Ising model on the triangular lattice, with J₁, J₂, J₃, J₆ and J₇

The infinite triangular lattice consists of the integer points (x, y), with metric R² = x² + xy + y². Each site has a spin σ = ±1, and H = Σ J σᵢσⱼ, counting each pair once, with couplings labelled by symmetry class.

class | R² | example | pairs per site
1 | 1 | (0,0) to (1,0) | 3
2 | 3 | (0,0) to (1,1) | 3
3 | 4 | (0,0) to (2,0) | 3
6 | 12 | (0,0) to (2,2) | 3
7 | 13 | (0,0) to (3,1) | 6

Bound the ground-state energy per site, E₀, for (J₁, J₂, J₃, J₆, J₇) = (6, −1, 1, −1, 1), (−20, −17, 20, 6, 5), (6, −1, 1, 1, −2) and (10, 10, 11, −11, −3).

With spatial averages C = ⟨σᵢσⱼ⟩, the energy per site is E = 3J₁C₁ + 3J₂C₂ + 3J₃C₃ + 3J₆C₆ + 6J₇C₇. An inequality that holds in every state of a small cluster can be averaged over all the cluster's symmetry images. That makes it a linear constraint on these moments in any configuration, periodic or not. Below, a, b, c, … are the values on a cluster's sites, in order, and brackets give the classes of their pairs. Each step adds a constraint that the last optimum violates, and minimizes E again. The steps were picked from a wider search, with the final certificate known.

For (6, −1, 1, −1, 1), E = 18C₁ − 3C₂ + 3C₃ − 3C₆ + 6C₇. Term by term, E ≥ −33 at the moments (C₁, C₂, C₃, C₆, C₇) = (−1, 1, −1, 1, −1).
On the equilateral triangle a (0,0), b (1,0), c (0,1) [all pairs in class 1], ⟨(a+b+c)²⟩ = 3 + 6C₁ ≥ 1, as the sum is odd, so L₁ = 1 + 3C₁ ≥ 0. It was −2 at the last optimum; now linear programming gives E ≥ −21 at (−1/3, 1, −1, 1, −1).
On the right triangle a (4,0), b (0,1), c (0,2) [bc in class 1; ac in 6; ab in 7], (a+b−c)² ≥ 1 gives L₂ = 1 − C₁ − C₆ + C₇ ≥ 0. It was −2/3; now E ≥ −19 at (−1/3, 1, −1, 1/3, −1).
On (0,0), (2,0), (0,2) [all pairs in class 3], (a+b+c)² ≥ 1 gives L₃ = 1 + 3C₃ ≥ 0. It was −2; now E ≥ −17 at (−1/3, 1, −1/3, 1/3, −1).
On (−2,0), (0,0), (1,1) [bc in 2; ab in 3; ac in 7], (a−b+c)² ≥ 1 gives L₄ = 1 − C₂ − C₃ + C₇ ≥ 0. It was −2/3; now E ≥ −15 at (−1/3, 1, −1/3, 1, −1/3).
The certificate is E + 15 = 7L₁ + 3L₂ + 2L₃ + 3L₄, in which no term is negative. From above, a search of periodic cells suggests σ = −1 only where x − y ≡ 0 mod 3 (3-site √3×√3 cell). Per cell 6 of 9, 0 of 9, 6 of 9, 0 of 9 and 12 of 18 pairs are antiparallel, which matches the optimum, so E₀ = −15.
Relative to the ordering energy (a uniformly random configuration’s energy minus this one’s), 15, the gap went 120%, 40%, 27%, 13%, 0, and dropping one constraint reopens it to 93% (L₁), 13% (L₂), 27% (L₃) or 13% (L₄). The simpler choice of σ = −1 only where y ≡ 0 mod 2 (2-site cell) has moments (−1/3, −1/3, 1, 1, −1/3), so the certificate's nonzero term is L₃ = 4, and it lies 2·4 = 8 above the lower bound.

For (−20, −17, 20, 6, 5), E = −60C₁ − 51C₂ + 60C₃ + 18C₆ + 30C₇. With L₁ to L₄, E ≥ −159 at (1, 1, −1/3, −1, −1/3).
On (0,0), (2,0), (0,1) [ac in 1; bc in 2; ab in 3], (a+b−c)² ≥ 1 gives L₅ = 1 − C₁ − C₂ + C₃ ≥ 0. It was −4/3; now E ≥ −111 at (1, −1/3, −1/3, −1, −1).
On (1,−3), (−3,0), (0,1) [all pairs in class 7], (a+b+c)² ≥ 1 gives L₆ = 1 + 3C₇ ≥ 0. It was −2; now E ≥ −91 at (1, −1/3, −1/3, −1, −1/3).
On (2,−2), (−2,0), (0,2) [all pairs in class 6], (a+b+c)² ≥ 1 gives L₇ = 1 + 3C₆ ≥ 0. It was −2; now E ≥ −79 at (1, −1/3, −1/3, −1/3, −1/3).
On (0,0), (1,0), (2,0) [ab, bc in 1; ac in 3], (a−b+c)² ≥ 1 gives L₈ = 1 − 2C₁ + C₃ ≥ 0. It was −4/3; now E ≥ −73 at (1/3, 1/3, −1/3, −1/3, −1/3).
On a (0,0), b (1,0), c (2,0), d (0,1), e (0,2) [ab, ad, bc, bd, de in 1; be, cd in 2; ac, ae, ce in 3], ⟨(a−b+c−d+e)²⟩ = 5 − 6C₁ − 4C₂ + 6C₃ ≥ 1, so L₉ = 2 − 3C₁ − 2C₂ + 3C₃ ≥ 0. It was −2/3; now E ≥ −67 at (−1/3, 1, −1/3, −1/3, −1/3).
On (0,0), (1,1), (2,2) [ab, bc in 2; ac in 6], (a−b+c)² ≥ 1 gives L₁₀ = 1 − 2C₂ + C₆ ≥ 0. It was −4/3; now E ≥ −179/3 at (5/9, 1/3, 1/9, −1/3, −1/3).
The certificate is E + 179/3 = 10L₆ + (25/6)L₇ + 20L₉ + (11/2)L₁₀. Take σ = −1 only where x − y ≡ 0, 1, 2, 3, 4, 5 mod 12 (12-site cell). Per cell 8 of 36, 12 of 36, 16 of 36, 24 of 36 and 48 of 72 pairs are antiparallel, which matches the optimum, so E₀ = −179/3.
Relative to the ordering energy, 179/3, the gap went 166%, 86%, 53%, 32%, 22%, 12%, 0, and dropping one constraint reopens it to 34% (L₆), 14% (L₇), 22% (L₉) or 12% (L₁₀). For general couplings the multipliers are 2J₇ on L₆, (2J₁ + 3J₂ + 4J₃ + 6J₆)/6 on L₇, −3J₁ − 3J₃ on L₈, J₁ + 2J₃ on L₉ and (−2J₁ − 3J₂ − 4J₃)/2 on L₁₀. Varying J₇ alone, the proof holds for J₇ ≥ 0.

For (6, −1, 1, 1, −2), E = 18C₁ − 3C₂ + 3C₃ + 3C₆ − 12C₇. With L₁ to L₁₀, E ≥ −21 at (−1/3, 1/3, −1/3, −1/3, 1).
On (0,0), (3,1), (1,3) [bc in 3; ab, ac in 7], (b+c−a)² ≥ 1 gives L₁₁ = 1 + C₃ − 2C₇ ≥ 0. It was −4/3; now E ≥ −17 at (−1/3, 1/3, 1, −1/3, 1).
On (−2,0), (0,0), (0,2) [ab, bc in 3; ac in 6], (a−b+c)² ≥ 1 gives L₁₂ = 1 − 2C₃ + C₆ ≥ 0. It was −4/3; now E ≥ −15 at (−1/3, 1, 1, 1, 1).
On a (0,0), b (2,0), c (1,1), d (0,2), e (2,2) [bc, cd in 1; ac, ce in 2; ab, ad, bd, be, de in 3; ae in 6], ⟨(b+c+d−a−e)²⟩ = 5 + 4C₁ − 4C₂ − 6C₃ + 2C₆ ≥ 1, so L₁₃ = 2 + 2C₁ − 2C₂ − 3C₃ + C₆ ≥ 0. It was −8/3; now E ≥ −43/3 at (−1/3, 1/3, 1/9, −1/3, 5/9).
The certificate is E + 43/3 = (16/3)L₁ + (1/2)L₇ + (1/2)L₁₀ + 6L₁₁ + L₁₃. Take σ = −1 only where x − y ≡ 0, 1, 3, 5, 8, 10 mod 12 (12-site cell). Per cell 24 of 36, 12 of 36, 16 of 36, 24 of 36 and 16 of 72 pairs are antiparallel, which matches the optimum, so E₀ = −43/3.
Relative to the ordering energy, 43/3, the gap went 47%, 19%, 4.7%, 0, and dropping one constraint reopens it to 74% (L₁), 4.7% (L₇), 4.7% (L₁₀), 47% (L₁₁) or 4.7% (L₁₃). As C₃ = 1/9 + (2/9)L₁ + (1/3)L₁₀ − (1/3)L₁₃, any configuration within ε of E₀ has 1/9 − (1/3)ε ≤ C₃ ≤ 1/9 + (2/3)ε.

For (10, 10, 11, −11, −3), E = 30C₁ + 30C₂ + 33C₃ − 33C₆ − 18C₇. With L₁ to L₁₃, E ≥ −90 at (−1/3, −1, −1/3, 1, 1/3).
On the sites of L₂, (b+c−a)² ≥ 1 gives L₁₄ = 1 + C₁ − C₆ − C₇ ≥ 0. It was −2/3; now E ≥ −78 at (−1/3, −1, −1/3, 1, −1/3).
On (2,0), (0,1), (1,2) [all pairs in class 2], (a+b+c)² ≥ 1 gives L₁₅ = 1 + 3C₂ ≥ 0. It was −2; now E ≥ −58 at (−1/3, −1/3, −1/3, 1, −1/3).
On a (1,−1), b (0,0), c (2,0), d (0,1), e (1,1) [ab, bd, ce, de in 1; ac, ad, be, cd in 2; ae, bc in 3], ⟨(a+b+c+d+e)²⟩ = 5 + 8C₁ + 8C₂ + 4C₃ ≥ 1, so L₁₆ = 1 + 2C₁ + 2C₂ + C₃ ≥ 0. It was −2/3; now E ≥ −54 at (0, −1/3, −1/3, 1, 0).
On (−2,0), (1,0), (0,2) [bc in 2; ab in a further class 5, with R² = 9; ac in 6], (b+c−a)² ≥ 1 gives 1 + C₂ − C₆ − C₅ ≥ 0. On a (1,−1), b (−1,0), c (0,0), d (2,0), e (0,1) [ac, bc, ce in 1; ab, ad, ae, be, de in 2; cd in 3; bd in 5], ⟨(a+b+c+d+e)²⟩ = 5 + 6C₁ + 10C₂ + 2C₃ + 2C₅ ≥ 1, so 2 + 3C₁ + 5C₂ + C₃ + C₅ ≥ 0. Adding these two cancels C₅ and leaves L₁₇ = 3 + 3C₁ + 6C₂ + C₃ − C₆ ≥ 0. It was −1/3; now E ≥ −158/3 at (1/9, −1/3, −1/3, 1, 1/9).
The certificate is E + 158/3 = (29/3)L₃ + 18L₁₄ + 2L₁₅ + 4L₁₇ + 11(1 − C₆). Take σ = −1 only where x − y ≡ 0, 1, 2 mod 6 (6-site cell). Per cell 8 of 18, 12 of 18, 12 of 18, 0 of 18 and 16 of 36 pairs are antiparallel, which matches the optimum, so E₀ = −158/3.
Relative to the ordering energy, 158/3, the gap went 71%, 48%, 10%, 2.5%, 0, and dropping one constraint reopens it to 20% (L₃), 14% (L₁₄), 1.3% (L₁₅) or 2.5% (L₁₇). For general couplings the multipliers are (3J₃ − J₁ − 2J₇)/3 on L₃, −6J₇ on L₁₄, J₂ − 2J₁ − 4J₇ on L₁₅, J₁ + 2J₇ on L₁₇ and 4J₇ − J₁ − 3J₆ on (1 − C₆). Varying J₂ alone, the proof holds for J₂ ≥ 8.

The searches whose results were kept took 0.09 s, with candidate clusters and inequalities already listed.